Classical spins with compass and off-diagonal terms on the simple cubic lattice, with J₁, K₁, J₂ and Γ₂

The infinite simple cubic lattice consists of the integer points (x, y, z), with metric R² = x² + y² + z². Each site has a classical unit vector S in three dimensions, and each pair of class 1 has the energy J₁ S·S′ + K₁(n·S)(n·S′) and each pair of class 2 has the energy J₂ S·S′ − Γ₂ n_αn_β(S_αS′_β + S_βS′_α). For the separation (x, y, z) from S to S′, n is the shortest integer vector along it, and α, β are the axes on which n is not zero.

class | R² | example | pairs per site
1 | 1 | (0,0,0) to (1,0,0) | 3
2 | 2 | (0,0,0) to (1,1,0) | 6

Bound the ground-state energy per site, E₀, for (J₁, K₁, J₂, Γ₂) = (1, −3, 1, 3), (−1, 6, −2, −2), (−3, 6, −1, 3) and (3, 6, 3, 1).

Decimal bounds are rounded outwards (lower ones down, upper ones up). Gaps come from the printed bounds.

The Luttinger–Tisza method relaxes |S| = 1 on every site to ⟨|S|²⟩ = 1 on average. The energy is then a quadratic form in Fourier modes, so E₀ ≥ min λ(k), where λ is the lowest eigenvalue of Λ = ½ Σ M e^(ik·r), summed over the separations r, with M the matrix of a bond S·MS′. Here k·r = ux + vy + wz. The nonzero upper entries are
Λ(x,x) = J₁(cos u + cos v + cos w) + K₁ cos u + 2J₂(cos u cos v + cos u cos w + cos v cos w)
Λ(x,y) = 2Γ₂ sin u sin v
Λ(x,z) = 2Γ₂ sin u sin w
Λ(y,y) = J₁(cos u + cos v + cos w) + K₁ cos v + 2J₂(cos u cos v + cos u cos w + cos v cos w)
Λ(y,z) = 2Γ₂ sin v sin w
Λ(z,z) = J₁(cos u + cos v + cos w) + K₁ cos w + 2J₂(cos u cos v + cos u cos w + cos v cos w)

Symmetric points of the zone, with some exact eigenvalues, are:
k₁ = (0°, 0°, 0°): 3J₁ + K₁ + 6J₂ (×3)
k₂ = (180°, 0°, 0°): J₁ − K₁ − 2J₂, J₁ + K₁ − 2J₂ (×2)
k₃ = (180°, 180°, 0°): −J₁ − K₁ − 2J₂ (×2), K₁ − J₁ − 2J₂
k₄ = (180°, 180°, 180°): 6J₂ − 3J₁ − K₁ (×3)

For (1, −3, 1, 3), the largest singular value of M is 2 in class 1 and 4 in class 2, so term by term E₀ ≥ −3·2 − 6·4 = −30.
In floating point, λ = 6, −4, −6, 6 at the symmetric points. The least found is −7.7812, at k = (180°, 71.8°, 71.8°). A grid of N steps along each reciprocal period misses at most B(2π/N)²/8, where B sums bounds on Λ's second derivatives in those phases. With B = 54, the grids N = 8, 64, 8192 (refined only where needed, in interval arithmetic) have the least λ = −7.1410, −7.7773, −7.7812, and so prove E₀ ≥ −11.4, −7.843, −7.7813, in 2 s. The eigenvector there is linearly polarized.
Collinear spins with periods (1,0,1), (1,1,−1), (−1,1,1), pointing along [−1,0,−1] at (0,0,0), (1,0,0); [1,0,1] at (0,1,0), (0,0,1), have energies per site, coupling by coupling, of (−1, 0, 0, −6) and E = −7. So −7.7813 ≤ E₀ ≤ −7. Relative to the size of the upper bound, the gaps were 329% (terms) and 11% (Luttinger–Tisza).

For (−1, 6, −2, −2), the largest singular value of M is 5 in class 1 and 4 in class 2, so term by term E₀ ≥ −3·5 − 6·4 = −39.
Here λ = −9, −3, −1, −15 at the symmetric points. The least found is −15, at k₄. With B = 63, the grids N = 8, 64, 8192 each have the least λ = −15, and so prove E₀ ≥ −19.9, −15.076, −15.0001, in 0.1 s.
Collinear spins with periods (1,1,0), (1,0,1), (0,1,1), pointing along [0,0,1] at (0,0,0); [0,0,−1] at (1,0,0), have energies (3, −6, −12, 0) and E = −15. So −15.0001 ≤ E₀ ≤ −15. The gaps were 160% (terms) and 0.00067% (Luttinger–Tisza, all from the grid and rounding).

For (−3, 6, −1, 3), the largest singular value of M is 3 in class 1 and 4 in class 2, so term by term E₀ ≥ −3·3 − 6·4 = −33.
Here λ = −9, −7, −1, −3 at the symmetric points. The least found is −10, at k = (60°, 60°, 0°). With B = 57, the grids N = 8, 64, 8192 have the least λ = −9.8284, −9.9967, −10.0000, and so prove E₀ ≥ −14.3, −10.066, −10.0001, in 1 s. The eigenvector there is linearly polarized.
Coplanar spins, optimized in the 6-site cell with periods (1,0,0), (0,1,1), (0,3,−3) (directions not listed), have energies (−7.5309, 4.5309, −4.4007, −1.7869) and E ≤ −9.1876. So −10.0001 ≤ E₀ ≤ −9.1876. The gaps were 259% (terms) and 8.8% (Luttinger–Tisza).

For (3, 6, 3, 1), the largest singular value of M is 9 in class 1 and 4 in class 2, so term by term E₀ ≥ −3·9 − 6·4 = −51.
Here λ = 33, −9, −15, 3 at the symmetric points. The least found is −15, at k₃. With B = 75, the grids N = 8, 64, 8192 each have the least λ = −15, and so prove E₀ ≥ −20.8, −15.091, −15.0001, in 0.5 s.
Collinear spins with periods (1,0,0), (0,1,1), (0,1,−1), pointing along [0,0,−1] at (0,0,0); [0,0,1] at (0,1,0), have energies (−3, −6, −6, 0) and E = −15. So −15.0001 ≤ E₀ ≤ −15. The gaps were 240% (terms) and 0.00067% (Luttinger–Tisza, all from the grid and rounding).